Weighted clusters for the transverse-field Ising ferromagnet on the pendant-spin body-centred cubic lattice, J = (−1, −1), h = 3.5

Spins 1/2 with Pauli matrices X, Y, Z sit on the infinite body-centred cubic lattice with one extra site hanging from every site. Its 3D cell has two sites (A, B), and A(1,0,0) is A shifted by (1,0,0) cells. Each cell's five bonds form two symmetry classes:
class 1, J₁ = −1: A–A(1,0,0), A–A(0,1,0), A–A(0,0,1), A–A(1,1,1) (making a connected net)
class 2, J₂ = −1: A–B (to the pendant sites, making dimers)
H = Σ J ZᵢZⱼ − h Σ Xᵢ counts each bond once, with h = 3.5. Bound the ground-state energy per site, e.

Bounds are rounded outwards (lower ones down, upper ones up). Gaps and percentages come from the printed numbers.

Let z₁, z₂ be the means of ⟨ZZ⟩ over each class and x(A), x(B) those of ⟨X⟩ over each letter's sites. Then e = −2z₁ − 0.5 z₂ − 1.75 x(A) − 1.75 x(B). A site's X term anticommutes with its half of its bonds, of norm 4.5 at an A site and 0.5 at a B site. Their squares add, so e ≥ −(1/2)√(3.5² + 4.5²) − (1/2)√(3.5² + 0.5²) ≥ −4.6183.

Any state bounds e from above. These repeat a unit along the given cell vectors, perhaps with commuting or disjoint gates on top, so that interval arithmetic can evaluate them on the infinite lattice.
optimized unit | repeated by | e ≤
two unentangled spins | (1,0,0) (0,1,0) (0,0,1) | −4.1900
two spins with 5 commuting gates exp(−iθSᶻSᶻ), one a bond, in local axes | (1,0,0) (0,1,0) (0,0,1) | −4.1960
one 16-site cluster | (2,0,0) (1,2,0) (1,1,2) | −4.1947
one 16-site cluster joined by two 4-site gates | (2,0,0) (1,2,0) (1,1,2) | −4.1953

For Anderson's cluster bound, spread one cell's total couplings, −4 for z₁, −1 for z₂, −3.5 for x(A) and −3.5 for x(B), over the matching terms in a cluster, to make an operator W. Averaged over its symmetry copies, ⟨W⟩ = 2e in the ground state, so e ≥ λ/2 for its lowest eigenvalue λ. The weights can be tuned, and other terms added with weights that cancel over equivalent places, since neither changes that average. These are six of 41 clusters tried with tuned weights, each the best trade-off of bound and simplicity in its size range, except V, picked as a weaker contrast:
I, a class-2 bond with three of its eight neighbours: A, B, A(0,−1,0), A(0,0,−1), A(1,1,1)
II, A with six of its nine neighbours: A, A(−1,0,0), A(1,0,0), A(0,−1,0), A(0,0,−1), A(1,1,1), B
III, a class-2 bond with six of its eight neighbours: A, B, A(0,−1,0), A(0,0,−1), A(1,1,1), A(0,1,0), A(0,0,1), A(−1,−1,−1)
IV, A with its nine neighbours: A, B, A(1,0,0), A(−1,0,0), A(0,1,0), A(0,−1,0), A(0,0,1), A(0,0,−1), A(1,1,1), A(−1,−1,−1)
V, a class-1 bond with four of its 16 neighbours and four further sites: A, A(1,0,0), B, B(1,0,0), A(−1,0,0), A(2,0,0), A(−2,0,0), A(3,0,0), B(−2,0,0), B(3,0,0)
VI, a class-1 square with eight of its 24 neighbours: A, A(1,0,0), A(1,1,0), A(0,0,−1), A(0,1,0), A(1,0,−1), A(0,−1,−1), A(1,1,1), B, B(1,0,0), B(0,0,−1), B(1,1,0)

The table has certified lower bounds on e, with the number of free weights in brackets. The gap is from a row's best bound to the best trial state's energy, relative to that energy's magnitude, 4.1960.
cluster | sites | bonds by class | equal weights | tuned weights | added pair terms | added three-site terms | gap | seconds
I | 5 | 3+1 | −4.3397 | −4.2566 (1) | none free | none free | 1.4% | 0.1
II | 7 | 5+1 | −4.3440 | −4.2151 (5) | −4.2151 (18) | −4.2151 (59) | 0.46% | 0.4
III | 8 | 6+1 | −4.3526 | −4.2080 (1) | none free | none free | 0.29% | 0.4
IV | 10 | 8+1 | −4.3703 | −4.2021 (1) | none free | none free | 0.15% | 0.6
V | 10 | 5+4 | −4.2769 | −4.2349 (6) | −4.2332 (33) | −4.2330 (162) | 0.88% | 43
VI | 12 | 12+4 | −4.2440 | −4.2057 (2) | −4.2039 (16) | not run | 0.19% | 5
On IV, tuned weights close 97% of the gap from −4.3703, added pair terms none and added three-site terms none. The 8 sites of III beat the 10 of V by 0.025.

Number the sites of III from 1 to 8. Each row's terms share its weight evenly.
for | terms | equal weight | mean in a ground state of that W | tuned weight
z₁ | 1–3, 1–4, 1–5, 1–6, 1–7, 1–8 | −4 | 0.762 | −4
z₂ | 1–2 | −1 | 0.269 | −1
x(A) | 1 | −0.5 | 0.215 | −1.9
x(A) | 3, 4, 5, 6, 7, 8 | −3 | 0.637 | −1.6
x(B) | 2 | −3.5 | 0.963 | −3.5
Equal weights let x(A) be 0.215 on site 1 but 0.637 on the equivalent site 3. Tuning gives these two terms the weights −1.9 and −0.27, and both means become 0.464 in a mixture of the tuned W's lowest states. With these rounded weights, interval Cholesky factorization proves W ≥ −8.4162, so e ≥ −4.2081. The table's −4.2080 comes from a separate certificate, with the weights tuned to seven decimals.

The best lower bound is the table's entry for IV with tuned weights, whose certificate isn't printed. So −4.2021 ≤ e ≤ −4.1960, which is 0.0060 to 0.0121 below the unentangled state's −4.1900. Quantum Monte Carlo on 1024 sites at temperature 1/10 gives an uncertified −4.1966 ± 0.0012.
uncertified mean | optimum of cluster IV | best trial state | difference × coefficient in e
z₁ | 0.8021 | 0.8129 | −0.0216
z₂ | 0.2456 | 0.2391 | 0.0033
x(A) | 0.4468 | 0.4324 | 0.0252
x(B) | 0.9676 | 0.9680 | −0.0007
The last column adds up to 0.0062, which differs from cluster IV's gap of 0.0061 owing to rounding.

Retuning cluster IV, without added terms, at other values of h gives these bounds, beside its uncertified means:
h | e ≥ | z₁ | z₂ | x(A) | x(B)
0.5 | −2.5661 | 1.00 | 0.89 | 0.06 | 0.45
1.5 | −2.9684 | 0.97 | 0.54 | 0.18 | 0.84
2.5 | −3.5374 | 0.90 | 0.35 | 0.31 | 0.93
4.5 | −4.9528 | 0.64 | 0.18 | 0.61 | 0.98
5.5 | −5.7922 | 0.44 | 0.13 | 0.77 | 0.99
7.5 | −7.6523 | 0.20 | 0.08 | 0.93 | 1.00
Used as a trial state at another h, the original ground state has energy e + (−0.5 x(A) − 0.5 x(B))(h − 3.5), which can't be below that row's bound. Since e ≤ −4.1960, h = 4.5 gives 0.5 x(A) + 0.5 x(B) ≤ (−4.9528 + 4.1960)/(−1) ≤ 0.757 and h = 2.5 gives 0.5 x(A) + 0.5 x(B) ≥ (−3.5374 + 4.1960)/1 ≥ 0.658.